Free energy of a spin-1 Heisenberg cluster of seven sites

Quantum spins a, b, c, d, e, f, g of size 1 have H = ΣJ S·S′ = a·b + a·f + a·g + b·c + b·g + c·d + d·e + d·g + e·f. With ħ and Boltzmann's constant 1, bound F = −T ln Z at T = 1.

Bounds are rounded outwards (lower ones down, upper ones up), and the gaps between them come from the printed numbers.

There are 3⁷ = 2187 states. With X = S(S + 1) = 2, the means mₙ of Hⁿ over them are m₁ = 0, m₂ = ΣJ²XX′/3 = (9×2²)/3 = 12 and, with one triangle, abg, m₃ = (2/3)ΣΠ(JX) − ΣJ³XX′/6 = (2/3)(8) − 36/6 = −2/3. Exact integer traces give the next ones as 3512/9, −430/9, 171256/9, −378238/81.

Adding angular momenta, (a·b + a·g + b·g) ≥ −3, f·(a + e) ≥ −3, c·(b + d) ≥ −3 and d·(e + g) ≥ −3, so H ≥ −12. Parallel spins give the ceiling 9.

Z/2187 is the mean over the spectrum of φ(x) = exp(−x), whose derivatives alternate in sign. A Gauss, Radau or Lobatto rule replaces the spectrum by a few weighted nodes with the same first K moments. It fixes none, one or both of those two ends as nodes, and the others are the roots of an orthogonal polynomial. By Hermite's remainder it overestimates Z if it has a node at −12, and otherwise underestimates it.
K = 2: Radau gives (1/13) φ(−12) + (12/13) φ(1) ≈ 12520 + 0.3, so F ≥ −17.126.
   Radau gives (27/31) φ(−4/3) + (4/31) φ(9) ≈ 3.304 + 2×10⁻⁵, so F ≤ −8.885.
K = 3: Lobatto gives 0.035565 φ(−12) + 0.8810 φ(−53/144) + (788/9443) φ(9) ≈ 5788 + 1 + 1×10⁻⁵, so F ≥ −16.355.
   Gauss, from the roots of 18x² + x − 216, gives 0.4960 φ(−3.492) + 0.5040 φ(3.436) ≈ 16.29 + 0.02, so F ≤ −10.482.
K = 4: Radau, from the roots of 3546x² − 6450x − 35905, gives 0.012039 φ(−12) + 0.6079 φ(−2.400) + 0.3801 φ(4.219) ≈ 1959 + 7 + 0.006, so F ≥ −15.275.
   Radau, from the roots of 3753x² + 10179x − 31742, gives 0.3294 φ(−4.565) + 0.6341 φ(1.853) + 0.03654 φ(9) ≈ 31.64 + 0.10 + 5×10⁻⁶, so F ≤ −11.147.
K = 5: Lobatto, from the roots of x² + 0.9620x − 9.102, gives 0.0058697 φ(−12) + 0.43566 φ(−3.536) + 0.53148 φ(2.574) + 0.026987 φ(9) ≈ 955.3 + 15.0 + 0.04 + 3×10⁻⁶, so F ≥ −14.568.
   Gauss, from the roots of 59823x³ + 4398x² − 1945111x − 12894, gives 0.18309 φ(−5.7357) + 0.6309 φ(−0.006629) + 0.1860 φ(5.669) ≈ 56.71 + 0.64 + 0.0006, so F ≤ −11.739.
K = 6: Radau, from the roots of x³ − 2.4733x² − 27.882x + 25.572, gives 0.002769 φ(−12) + 0.2774 φ(−4.670) + 0.5900 φ(0.8734) + 0.1298 φ(6.270) ≈ 450.7 + 29.6 + 0.2 + 0.0002, so F ≥ −13.866.
   Radau, from the roots of x³ + 4.1201x² − 21.539x − 34.441, gives 0.10733 φ(−6.5944) + 0.5397 φ(−1.362) + 0.3358 φ(3.836) + 0.01718 φ(9) ≈ 78.46 + 2.11 + 0.01 + 2×10⁻⁶, so F ≤ −12.079.

Twenty traces took 2 s. Gaps are relative to −T ln 2187 − F, which is 4.85 at the last row's midpoint, and some odd K are skipped.
K | F ≥ | F ≤ | gap
6 | −13.866 | −12.079 | 37%
7 | −13.324 | −12.292 | 21%
8 | −12.964 | −12.425 | 11%
9 | −12.726 | −12.487 | 4.9%
10 | −12.625 | −12.523 | 2.1%
12 | −12.556 | −12.542 | 0.29%
14 | −12.5460 | −12.5447 | 0.027%
16 | −12.545100 | −12.545018 | 0.0017%
18 | −12.5450375 | −12.5450331 | 9.1×10⁻⁵%
For the lower bound at K = 6, the bond-by-bond floor −18 gives −17.233, and the floor −10.02 from a certified diagonalization gives −13.094.

The susceptibility has χT = tr M²e^(−H/T)/Z, with M = ΣSᶻ. The same rules bound that trace, on the spectrum weighted by M², and it is divided by the opposite bound on Z. The mean of M² over all states is ΣX/3 = 14/3, that of M²H is (2/9)ΣJXX′ = 8, and higher powers of H give 628/9, 7900/27, 217244/81, 1250948/81. With K = 12:
T | F ≥ | F ≤ | χT ≥ | χT ≤
4 | −32.241 | −32.240 | 3.064 | 3.065
2 | −18.205 | −18.204 | 2.090 | 2.091
1 | −12.56 | −12.54 | 1.13 | 1.18
1/2 | −11.26 | −10.70 | 0.18 | 3.07
1/4 | −11.59 | −10.00 | 0.0002 | no useful bound